Three proposed lower bounds for three attracting masses, 2, 5 and 9

In the 3D continuum (ħ = 1), three particles with masses 2, 5 and 9 have
H = p₁²/4 + p₂²/10 + p₃²/18 − 2/r₁₂ − 2/r₁₃ − 5/r₂₃.
E is the bottom of the spectrum at zero total momentum.
Test these claims.
(a) Replace each −g/r by its tangent in r², −3g/(2d) + gr²/(2d³), with g/d³ = 10mᵢmⱼ. All six modes then have frequency √160, so E ≥ 3√160 − 1.5·(400^(1/3) + 720^(1/3) + 11250^(1/3)).
(b) E is concave in the inverse masses and couplings, so they may be replaced by their means, 73/270 and 3. Hall and Post's bound then gives E ≥ −(9/8)·3²/(73/270).
(c) With reduced masses 10/7, 18/11 and 45/14, no pair can lie below its own ground state, so E ≥ −20/7 − 36/11 − 1125/28.

Final and intermediate bounds are rounded outwards (lower ones down, upper ones up) unless marked otherwise, with their coefficients rounded in the safe direction. The gap comes from the printed bounds.

1. A trial state. Any state's mean energy bounds E from above. Put r₁₂ = x + y, r₁₃ = x + z, r₂₃ = y + z, with volume r₁₂r₁₃r₂₃ dx dy dz. For the weight exp(−αx − βy − γz), let Π = αβγ. In units of 1/Π³, the overlap (the integral of 1) is 2(α + β + γ)(αβ + αγ + βγ) − 4Π, and the integral of 1/r₁₂ is 2α²β² + (α + β + γ)Π. By parts, ψ = e^(−F) has ⟨p²⟩ = ⟨∇²F⟩/2. Take ψ = exp(−r₁₂/2 − r₁₃/2 − 5r₂₃/2).
ψ² has (α, β, γ) = (2, 6, 6), Π = 72 and overlap 2·14·60 − 4·72 = 1392. 1/r₁₂ gives 2·12² + 1008 = 1296, 1/r₁₃ gives 2·12² + 1008 = 1296 and 1/r₂₃ gives 2·36² + 1008 = 3600.
Then p₁² gives (1/2)·1296 + (1/2)·1296 = 1296, p₂² gives (1/2)·1296 + (5/2)·3600 = 9648 and p₃² gives (1/2)·1296 + (5/2)·3600 = 9648. The kinetic energy is (1/4)·1296 + 0.1·9648 + (1/18)·9648 = 1824.8 and the net attraction is 2·1296 + 2·1296 + 5·3600 = 23184.
Multiplying the exponents by λ gives ⟨H⟩ ≤ 1.3110λ² − 16.655λ. At λ ≈ 6.352, E ≤ −16.655²/(4·1.3110) ≤ −52.89.

2. A bound that holds. Each of these momenta is conjugate to its pair's separation, and is squared using p₁ + p₂ + p₃ = 0:
k₁₂ = 0.9p₁ − p₂/10, k₁₂² = 0.9p₁² + p₂²/10 − 0.09p₃²
k₁₃ = 0.9p₁ − p₃/10, k₁₃² = 0.9p₁² − 0.09p₂² + p₃²/10
k₂₃ = 0.64p₂ − 0.36p₃, k₂₃² = −0.2304p₁² + 0.64p₂² + 0.36p₃²
The kinetic energy is at least 0.162k₁₂² + 0.154k₁₃² + 0.152k₂₃², term by term:
p₁²: 0.9·0.162 + 0.9·0.154 − 0.2304·0.152 ≤ 1/4
p₂²: 0.1·0.162 − 0.09·0.154 + 0.64·0.152 ≤ 0.1
p₃²: −0.09·0.162 + 0.1·0.154 + 0.36·0.152 ≤ 1/18
As ak² − g/r ≥ −g²/(4a), E ≥ −(4/0.162 + 4/0.154 + 25/0.152)/4 ≥ −53.79.

3. The claims.
(a) comes to −20.16 (rounded down), and is false: the trial state lies at least 32.73 below it. −1/r is concave in r², so its tangents lie above it, and the number is an upper bound.
(b) comes to −37.45 (rounded down), and is false: the trial state lies at least 15.44 below it. Concavity runs the other way: the symmetric system is the mean of the six relabellings of this one, so its energy is at least E.
(c) comes to −46.31 (rounded down), and is false: the trial state lies at least 6.58 below it. At zero total momentum the pairs' kinetic energies add up to the total only with the weights (mᵢ + mⱼ)/16, which are 7/16, 11/16 and 7/8.

Result: −53.79 ≤ E ≤ −52.89. The gap is 1.7% of the trial state's total binding, 52.89.